Effective mass along ∇x from the ground state's density, in a body-centred orthorhombic lattice with space group Ibam

In the infinite continuum, H = −∇² + (∇²√ρ)/√ρ has ground state √ρ, where

ρ = 1 + 0.5 C₁ − 0.8 C₂
C₁ = cos x cos y
C₂ = sin 2x sin y cos z

The coordinates are the phases of the reciprocal basis vectors, in which ∇² = ∂x² + 1.5∂y² + 2∂z². For small k along ∇x the lowest band is φ|k|². Bound φ = m/m*, which is also a mean-field condensate's superfluid fraction at this density.

Bounds are rounded outwards (lower ones down, upper ones up). Percentages come from the printed numbers.

For periodic u, the state √ρ exp(iκ(x + u)) has energy κ²J, where J = ⟨ρ|∇(x + u)|²⟩ is a mean over the cell. The best u is exact to order κ², so φ = min J. Subdividing the cell proves 0.12 ≤ ρ ≤ 1.88, so φ ≥ 0.12. By Cauchy–Schwarz, any conserved current also gives a lower bound. A uniform one gives φ ≥ 1/⟨1/ρ⟩ ≥ 0.81, and straight streamlines (Leggett) the mean of each line's harmonic mean, φ ≥ 0.82. At fixed x, ρ averages to 1, so no u(x) improves on φ ≤ 1.

Any u has a residual r = ∇·ρ∇(x + u), and correcting it would lower J by exactly ⟨r (−∇·ρ∇)⁻¹ r⟩. Replacing ρ there by its extremes puts the minimum between J − R/0.12 and J − R/1.88, where R = ⟨r (−∇²)⁻¹ r⟩. These ten waves are needed, with −∇²f = tf:

wave | t | mean square
f₁ = sin x cos y | 2.5 | 1/4
f₂ = cos 2x sin y cos z | 7.5 | 1/8
f₃ = sin 2x | 4 | 1/2
f₄ = cos x sin 2y cos z | 9 | 1/8
f₅ = sin 2x cos 2y | 10 | 1/4
f₆ = sin 4x | 16 | 1/2
f₇ = cos 3x sin 2y cos z | 17 | 1/8
f₈ = sin 4x cos 2y | 22 | 1/4
f₉ = sin 4x cos 2z | 24 | 1/4
f₁₀ = sin 4x cos 2y cos 2z | 30 | 1/8

∇x·∇C₁ = −f₁ and ∇x·∇C₂ = 2 f₂. So u = 0 has r = −0.5 f₁ − 1.6 f₂ and R = 0.5²×(1/4)/2.5 + 1.6²×(1/8)/7.5 ≈ 0.06767, giving 0.436 ≤ φ ≤ 0.965, which gains nothing from below. Next vary u in f₁ and f₂.

−∇·(C₁∇f₁) = (1/2) f₃ + (5/4) f₅
−∇·(C₂∇f₁) = (1/2) f₄ − (3/2) f₇
−∇·(C₁∇f₂) = (7/4) f₄ + (11/4) f₇
−∇·(C₂∇f₂) = f₆ − (11/8) f₈ + (3/2) f₉ − (15/8) f₁₀

With coefficients c₁ and c₂, J = 1 + 0.25 c₁ + 0.4 c₂ + 0.625 c₁² + 0.9375 c₂². Near its minimum, u = −0.2 f₁ − 0.21 f₂ has J ≈ 0.9323 and
r = −0.025 f₂ + 0.05 f₃ + 0.10375 f₄ + 0.125 f₅ − 0.168 f₆ + 0.52875 f₇ + 0.231 f₈ − 0.252 f₉ + 0.315 f₁₀.
Then R ≈ 0.005482 (its largest parts being 37% from f₇, 16% from f₆ and 12% from f₉), so 0.886 ≤ φ ≤ 0.930. The best u has the symmetry of ∇x·∇ρ, and all such waves up to a cutoff give:

symmetrized waves in u | J ≤ | φ ≥ | φ ≤ | width/(1 − φ) | time
4 with t ≤ 7.5 | 0.933 | 0.887 | 0.930 | 57% | 0.9 ms
9 with t ≤ 12 | 0.932 | 0.890 | 0.929 | 52% | 5 ms
21 with t ≤ 22.5 | 0.928 | 0.913 | 0.927 | 19% | 1 ms
48 with t ≤ 42 | 0.9254 | 0.9230 | 0.9252 | 2.9% | 2 ms
107 with t ≤ 73 | 0.92496 | 0.92443 | 0.92492 | 0.65% | 7 ms
239 with t ≤ 127.5 | 0.924859 | 0.924784 | 0.924854 | 0.093% | 14 ms
527 with t ≤ 219.5 | 0.9248435 | 0.9248366 | 0.9248430 | 0.0085% | 34 ms

So 1.0812646 ≤ m*/m ≤ 1.0812721. Second order in ρ − 1 gives 1 − 0.06767, which is provably too high, by about 10% of 1 − φ. Along ∇y, φ lies in [0.9405, 0.9406], so that direction is lighter. Along ∇z, φ lies in [0.9766, 0.9767], so that direction is lighter.

Changing the modulation gives:

ρ | second order | certified φ
1 + 0.25 C₁ − 0.4 C₂ | 0.9831 | [0.9827, 0.9828]
1 − 0.8 C₂ | 0.9573 | [0.9540, 0.9541]
1 + 0.5 C₁ | 0.9750 | [0.9742, 0.9743]